Testing the textbook uncertainty estimate for a Coulomb potential with a 1/r⁴ core in three dimensions

(a) A particle in three dimensions has H = −∇² + V with V = 2/r⁴ − 20/r (ħ²/2m = 1). E₀ is its lowest energy with angular momentum ℓ = 1. The kinetic energy here is at least (25/4)/⟨r²⟩. Let C be the minimum over s > 0 of F = 25/(4s²) + V(s). Prove or refute the claim E₀ ≥ C.
(b) E₀ is its lowest energy with angular momentum ℓ = 2. The kinetic energy here is at least (49/4)/⟨r²⟩. Let C be the minimum over s > 0 of F = 49/(4s²) + V(s). The rest is as in (a).
(c) E₀ is its lowest energy with angular momentum ℓ = 3. The kinetic energy here is at least (81/4)/⟨r²⟩. Let C be the minimum over s > 0 of F = 81/(4s²) + V(s). The rest is as in (a).

Bounds, including those on C, are rounded outwards (lower ones down, upper ones up). Gaps and percentages come from the rounded numbers as printed.

(a) Writing ψ = rYf(r), with Y a spherical harmonic, makes f a radial function in 5 dimensions, with ∇²f = f″ + 4f′/r and weight r⁴.

Jensen's inequality would settle it if V were convex in r², but −20/r is concave in it. Here F = −20/s + 25/(4s²) + 2/s⁴, and
  s⁴(F + 59/5) = 59s⁴/5 − 20s³ + 25s²/4 + 2 = (s − 1)²(59s²/5 + 18s/5 + 6/5) + (9/20)(s − 4/3)² ≥ 0
while F(1) = −20 + 25/4 + 2 = −47/4 = −11.75. So C is at most that, and at least −59/5 = −11.8.

For real W(r), integrating ‖f′ + Wf‖² by parts gives H = A†A + U, with A = d/dr + W and U = V + div W − W², where div W = W′ + 4W/r (it is enough to treat f that vanish near r = 0). As A†A ≥ 0, E₀ ≥ inf U, and a number lies under U if the difference can be written with no negative term. With W = b + a/r², U = −b² + (4b − 20)/r − 2ab/r² + 2a/r³ + (2 − a²)/r⁴, and inf U is largest near a = −1.31 and b = 2.93. For W = 29/10 − 13/(10r²),
  div W = 58/(5r) − 13/(5r³) and W² = 841/100 − 377/(50r²) + 169/(100r⁴)
  U = −841/100 − 42/(5r) + 377/(50r²) − 13/(5r³) + 31/(100r⁴)
  r⁴(U + 581/50) = 321r⁴/100 − 42r³/5 + 377r²/50 − 13r/5 + 31/100 = (r − 1)²[(321/100)(r − 33/107)² + 1/214] + 3r²/50 ≥ 0
so E₀ ≥ −581/50 = −11.62. That exceeds C, so the claim is true here.

Upper bound. The mean energy of any trial state is at least E₀. Take f = φ = r³ e^(−9r/2), so that f′/φ = 3/r − 9/2. Averaging over the normalized φ², ⟨rⁿ⁺¹⟩/⟨rⁿ⟩ = (n + 11)/9, so ⟨1/r⁴⟩ = 729/560, ⟨1/r²⟩ = 9/10 and ⟨1/r⟩ = 9/10. Then
  kinetic = ⟨81/4 − 27/r + 9/r²⟩ = 81/4 − 243/10 + 81/10 = 81/20
  potential = ⟨−20/r + 2/r⁴⟩ = −18 + 729/280 = −4311/280
and E₀ ≤ 81/20 − 4311/280 = −3177/280 < −11.346.

So −11.620 ≤ E₀ ≤ −11.346, a gap of 3.1% of the height above the bottom of the well (8.96). Numerically (uncertified) E₀ ≈ −11.3992. On the same scale the lower bound misses it by 2.5%, and the upper by 0.59%. C ≈ −11.7534 lies below the numerical E₀ by 4.0% of that scale.

(b) Writing ψ = r²Yf(r), with Y a spherical harmonic, makes f a radial function in 7 dimensions, with ∇²f = f″ + 6f′/r and weight r⁶.

Jensen's inequality would settle it if V were convex in r², but −20/r is concave in it. Here F = −20/s + 49/(4s²) + 2/s⁴, and
  s⁴(F + 425/56) = 425s⁴/56 − 20s³ + 49s²/4 + 2 = (s − 7/5)²(425s²/56 + 5s/4 + 7/8) + 57/200 ≥ 0
while F(3/2) = −40/3 + 49/9 + 32/81 = −607/81 < −7.49. So C is at most that, and at least −425/56 > −7.59.

Take f = φ = r^(5/2) e^(−4r), so that f′/φ = 5/(2r) − 4. Averaging over the normalized φ², ⟨rⁿ⁺¹⟩/⟨rⁿ⟩ = (n + 12)/8, so ⟨1/r⁴⟩ = 256/495, ⟨1/r²⟩ = 32/55 and ⟨1/r⟩ = 8/11. Then
  kinetic = ⟨16 − 20/r + 25/(4r²)⟩ = 16 − 160/11 + 40/11 = 56/11
  potential = ⟨−20/r + 2/r⁴⟩ = −160/11 + 512/495 = −608/45
and E₀ ≤ 56/11 − 608/45 = −4168/495 < −8.42. That is less than C, so the claim is false.

A valid lower bound. For real W(r), integrating ‖f′ + Wf‖² by parts gives H = A†A + U, with A = d/dr + W and U = V + div W − W², where div W = W′ + 6W/r (it is enough to treat f that vanish near r = 0). With W = a, U = −a² + (6a − 20)/r + 2/r⁴, and inf U is largest near a = 2.53. For W = 5/2,
  div W = 15/r and W² = 25/4
  U = −25/4 − 5/r + 2/r⁴
  r⁴(U + 265/28) = 45r⁴/14 − 5r³ + 2 = (r − 7/6)²(45r²/14 + 5r/2 + 35/24) + 13/864 ≥ 0
so E₀ ≥ −265/28 > −9.47.

So −9.47 ≤ E₀ ≤ −8.42, a gap of 12% of the binding energy. Numerically (uncertified) E₀ ≈ −8.459. On the same scale the lower bound misses it by 12%, and the upper by 0.46%. C ≈ −7.517 lies above the numerical E₀ by 11% of that scale.

(c) Writing ψ = r³Yf(r), with Y a spherical harmonic, makes f a radial function in 9 dimensions, with ∇²f = f″ + 8f′/r and weight r⁸.

Jensen's inequality would settle it if V were convex in r², but −20/r is concave in it. Here F = −20/s + 81/(4s²) + 2/s⁴, and
  s⁴(F + 475/98) = 475s⁴/98 − 20s³ + 81s²/4 + 2 = (s − 21/10)²(475s²/98 + 5s/14 + 3/8) + 277/800 ≥ 0
while F(2) = −10 + 81/16 + 1/8 = −77/16 = −4.8125. So C is at most that, and at least −475/98 > −4.8470.

Take f = φ = r^(3/2) e^(−3r), so that f′/φ = 3/(2r) − 3. Averaging over the normalized φ², ⟨rⁿ⁺¹⟩/⟨rⁿ⟩ = (n + 12)/6, so ⟨1/r⁴⟩ = 9/55, ⟨1/r²⟩ = 18/55 and ⟨1/r⟩ = 6/11. Then
  kinetic = ⟨9 − 9/r + 9/(4r²)⟩ = 9 − 54/11 + 81/110 = 531/110
  potential = ⟨−20/r + 2/r⁴⟩ = −120/11 + 18/55 = −582/55
and E₀ ≤ 531/110 − 582/55 = −633/110 < −5.7545. That is less than C, so the claim is false.

A valid lower bound. For real W(r), integrating ‖f′ + Wf‖² by parts gives H = A†A + U, with A = d/dr + W and U = V + div W − W², where div W = W′ + 8W/r (it is enough to treat f that vanish near r = 0). With W = b + a/r², U = −b² + (8b − 20)/r − 2ab/r² + 6a/r³ + (2 − a²)/r⁴, and inf U is largest near a = −0.606 and b = 2.38. For W = 119/50 − 3/(5r²),
  div W = 476/(25r) − 18/(5r³) and W² = 14161/2500 − 357/(125r²) + 9/(25r⁴)
  U = −14161/2500 − 24/(25r) + 357/(125r²) − 18/(5r³) + 41/(25r⁴)
  r⁴(U + 11561/2000) = 1161r⁴/10000 − 24r³/25 + 357r²/125 − 18r/5 + 41/25 = (1161/10000)(r² − 1600r/387 + 15/4)² + 389r²/516000 + 47/6400 ≥ 0
so E₀ ≥ −11561/2000 = −5.7805.

So −5.7805 ≤ E₀ ≤ −5.7545, a gap of 0.45% of the binding energy. Numerically (uncertified) E₀ ≈ −5.76841. On the same scale the lower bound misses it by 0.21%, and the upper by 0.24%. C ≈ −4.82938 lies above the numerical E₀ by 16% of that scale.